Casimir bounds for a Heisenberg magnet on a graph of twelve sites and 18 bonds

Site i has spin sᵢ and spin vector Sᵢ (ħ = 1). Enclose the lowest eigenvalue E₀ of
  (a) H = S₁·S₂ + 4S₁·S₃ + S₂·S₄ + S₂·S₅ + S₃·S₆ + S₃·S₇ + S₃·S₈ + S₄·S₅ + S₄·S₉ + S₅·S₇ + 4S₅·S₁₀ + S₆·S₇ + S₆·S₁₁ + S₈·S₉ + S₈·S₁₂ + 4S₉·S₁₁ + S₉·S₁₂ + S₁₀·S₁₂, with all spins 1
  (b) H = S₁·S₂ + S₁·S₃ + 2S₂·S₄ + S₂·S₅ + S₃·S₆ + 2S₃·S₇ + S₃·S₈ + 2S₄·S₅ + S₄·S₉ + S₅·S₇ + S₅·S₁₀ + 2S₆·S₇ + S₆·S₁₁ + 2S₈·S₉ + 2S₈·S₁₂ + S₉·S₁₁ + S₉·S₁₂ + S₁₀·S₁₂, with spin 1 on sites 1, 2, 4, 6, 7, 8, 10, 11 and 12; 1/2 on sites 3, 5 and 9
  (c) H = 3S₁·S₂ + S₁·S₃ + S₂·S₄ + S₂·S₅ + S₃·S₆ + 3S₃·S₇ + 3S₃·S₈ + 3S₄·S₅ + 3S₄·S₉ + 3S₅·S₇ + S₅·S₁₀ + S₆·S₇ + 3S₆·S₁₁ + 3S₈·S₉ + S₈·S₁₂ + S₉·S₁₁ + S₉·S₁₂ + 3S₁₀·S₁₂, with all spins 1

(a) Giving each term its own lowest eigenvalue, E₀ ≥ −54. Larger blocks can do better, and the addition of angular momenta solves some of them.

If the spins of two groups of sites add up to p ≥ q, the scalar product of their spin vectors is at least −q(p + 1). Allowing stars (a site with some of its neighbours), write H as the sum of the left sides in
  3S₁·S₃ ≥ −3·1·2 = −6
  3S₅·S₁₀ ≥ −6
  3S₉·S₁₁ ≥ −6
  S₂·(S₁ + S₄) ≥ −1·3 = −3
  S₃·(S₁ + S₆ + S₇ + S₈) ≥ −1·5 = −5
  S₅·(S₂ + S₄ + S₇ + S₁₀) ≥ −5
  S₆·(S₇ + S₁₁) ≥ −3
  S₉·(S₄ + S₈ + S₁₁ + S₁₂) ≥ −5
  S₁₂·(S₈ + S₁₀) ≥ −3
The shared terms add up: 3 + 1 = 4 for S₁·S₃, S₅·S₁₀, S₉·S₁₁. So E₀ ≥ −42.

Over all pairs of a group with total spin S, Σ Sᵢ·Sⱼ = [S(S+1) − Σ sᵢ(sᵢ+1)]/2. Allowing fully connected groups, write H as the sum of the left sides in
  2S₁·S₃ ≥ −2·1·2 = −4
  2S₅·S₁₀ ≥ −4
  2S₉·S₁₁ ≥ −4
  S₁·(S₂ + S₃) ≥ −3
  S₃·(S₁ + S₈) ≥ −3
  S₅·(S₇ + S₁₀) ≥ −3
  S₉·(S₄ + S₁₁) ≥ −3
  S₁₀·(S₅ + S₁₂) ≥ −3
  S₁₁·(S₆ + S₉) ≥ −3
  S₂·S₄ + S₂·S₅ + S₄·S₅ ≥ (0 − 3·2)/2 = −3
  S₃·S₆ + S₃·S₇ + S₆·S₇ ≥ −3
  S₈·S₉ + S₈·S₁₂ + S₉·S₁₂ ≥ −3
Here 2 + 1 + 1 = 4 for S₁·S₃, S₅·S₁₀, S₉·S₁₁. So E₀ ≥ −39.

For an upper bound, take the state with
  the singlets S₁·S₃ = S₂·S₄ = S₅·S₁₀ = S₆·S₇ = S₈·S₁₂ = S₉·S₁₁ = −2
A bond between separate factors of the state gives ⟨Sᵢᶻ⟩⟨Sⱼᶻ⟩. This gives ⟨H⟩ = 4·(−2) − 2 + 4·(−2) − 2 − 2 + 4·(−2) = −30.

Hence −39 ≤ E₀ ≤ −30, a gap of 30% of the trial energy's depth below the spectrum's mean (at 0).

(b) Term by term, E₀ ≥ −33.

Allowing stars, write H as the sum of the left sides in
  S₂·(S₁ + S₄) ≥ −3
  S₃·(S₁ + S₆ + S₇ + S₈) ≥ −(1/2)·5 = −5/2
  S₄·(S₂ + S₅) ≥ −1·(5/2) = −5/2
  S₅·(S₂ + S₄ + S₇ + S₁₀) ≥ −5/2
  S₆·(S₇ + S₁₁) ≥ −3
  S₇·(S₃ + S₆) ≥ −5/2
  S₈·(S₉ + S₁₂) ≥ −5/2
  S₉·(S₄ + S₈ + S₁₁ + S₁₂) ≥ −5/2
  S₁₂·(S₈ + S₁₀) ≥ −3
Here 1 + 1 = 2 for S₂·S₄, S₃·S₇, S₄·S₅, S₆·S₇, S₈·S₉, S₈·S₁₂. So E₀ ≥ −24.

Allowing fully connected groups, write H as the sum of the left sides in
  S₂·(S₁ + S₄) ≥ −3
  S₃·(S₁ + S₇ + S₈) ≥ −(1/2)·4 = −2
  S₅·(S₄ + S₇ + S₁₀) ≥ −2
  S₆·(S₇ + S₁₁) ≥ −3
  S₉·(S₄ + S₈ + S₁₁) ≥ −2
  S₁₂·(S₈ + S₁₀) ≥ −3
  S₂·S₄ + S₂·S₅ + S₄·S₅ ≥ (3/4 − 2·2 − 3/4)/2 = −2
  S₃·S₆ + S₃·S₇ + S₆·S₇ ≥ (3/4 − 3/4 − 2·2)/2 = −2
  S₈·S₉ + S₈·S₁₂ + S₉·S₁₂ ≥ −2
Here 1 + 1 = 2 for S₂·S₄, S₃·S₇, S₄·S₅, S₆·S₇, S₈·S₉, S₈·S₁₂. So E₀ ≥ −21.

For an upper bound, take the state with
  S₂ and S₁ + S₄ (spin 2) coupled to spin 1 up, with scalar product −3 and ⟨S₁ᶻ⟩ = ⟨S₄ᶻ⟩ = 3/4, ⟨S₂ᶻ⟩ = −1/2
  S₇ + S₁₁ (spin 2) and S₆ coupled to spin 1 up, with scalar product −3 and ⟨S₆ᶻ⟩ = −1/2, ⟨S₇ᶻ⟩ = ⟨S₁₁ᶻ⟩ = 3/4
  S₈ + S₁₀ (spin 2) and S₁₂ coupled to spin 1 up, with scalar product −3 and ⟨S₈ᶻ⟩ = ⟨S₁₀ᶻ⟩ = 3/4, ⟨S₁₂ᶻ⟩ = −1/2
  S₃ᶻ = S₅ᶻ = S₉ᶻ = −1/2
In a group of sites at its largest spin p, Sᵢ acts as sᵢ/p times the group's spin, and an inner bond gives sᵢsⱼ. The moments follow from a rule: if spins p and q are coupled to total spin S with Sᶻ = S, the first has the mean z component [S(S+1) + p(p+1) − q(q+1)]/(2S + 2). This gives ⟨H⟩ = −3/2 + (3/4)·(−1/2) + 2·(−3/2) + (−1/2)·(−1/2) + (−1/2)·(−1/2) + 2·(−1/2)·(3/4) + (−1/2)·(3/4) + 2·(3/4)·(−1/2) + (3/4)·(−1/2) + (−1/2)·(3/4) + (−1/2)·(3/4) + 2·(−3/2) − 3/2 + 2·(3/4)·(−1/2) + 2·(−3/2) + (−1/2)·(3/4) + (−1/2)·(−1/2) − 3/2 = −69/4 = −17.25.

Hence −21 ≤ E₀ ≤ −17.25, a gap of 22% of the trial energy's depth below the spectrum's mean (at 0).

(c) Term by term, E₀ ≥ −72.

Allowing stars, write H as the sum of the left sides in
  3S₁·S₂ ≥ −3·1·2 = −6
  3S₆·S₁₁ ≥ −6
  3S₁₀·S₁₂ ≥ −6
  S₃·(S₇ + S₈) ≥ −3
  S₃·(S₁ + S₆ + S₇ + S₈) ≥ −1·5 = −5
  S₄·(S₂ + S₅ + S₉) ≥ −1·4 = −4
  S₅·(S₄ + S₇) ≥ −3
  S₅·(S₂ + S₄ + S₇ + S₁₀) ≥ −5
  S₇·(S₃ + S₅ + S₆) ≥ −4
  S₈·(S₃ + S₉ + S₁₂) ≥ −4
  S₉·(S₄ + S₈) ≥ −3
  S₉·(S₄ + S₈ + S₁₁ + S₁₂) ≥ −5
Here 1 + 1 + 1 = 3 for S₃·S₇, S₃·S₈, S₄·S₅, S₄·S₉, S₅·S₇, S₈·S₉. So E₀ ≥ −54. Allowing fully connected groups gains nothing.

For an upper bound, take the state with
  S₃ + S₅ + S₉ (spin 3) and S₄ + S₇ + S₈ (spin 3) coupled to spin 0, with scalar product −12
  the singlets S₁·S₂ = S₁₀·S₁₂ = S₆·S₁₁ = −2
This gives ⟨H⟩ = 3·(−2) + 3·(−4/3) + 3·(−4/3) + 3·(−4/3) + 3·(−4/3) + 3·(−4/3) + 3·(−2) + 3·(−4/3) + 3·(−2) = −42.

Hence −54 ≤ E₀ ≤ −42, a gap of 29% of the trial energy's depth below the spectrum's mean (at 0).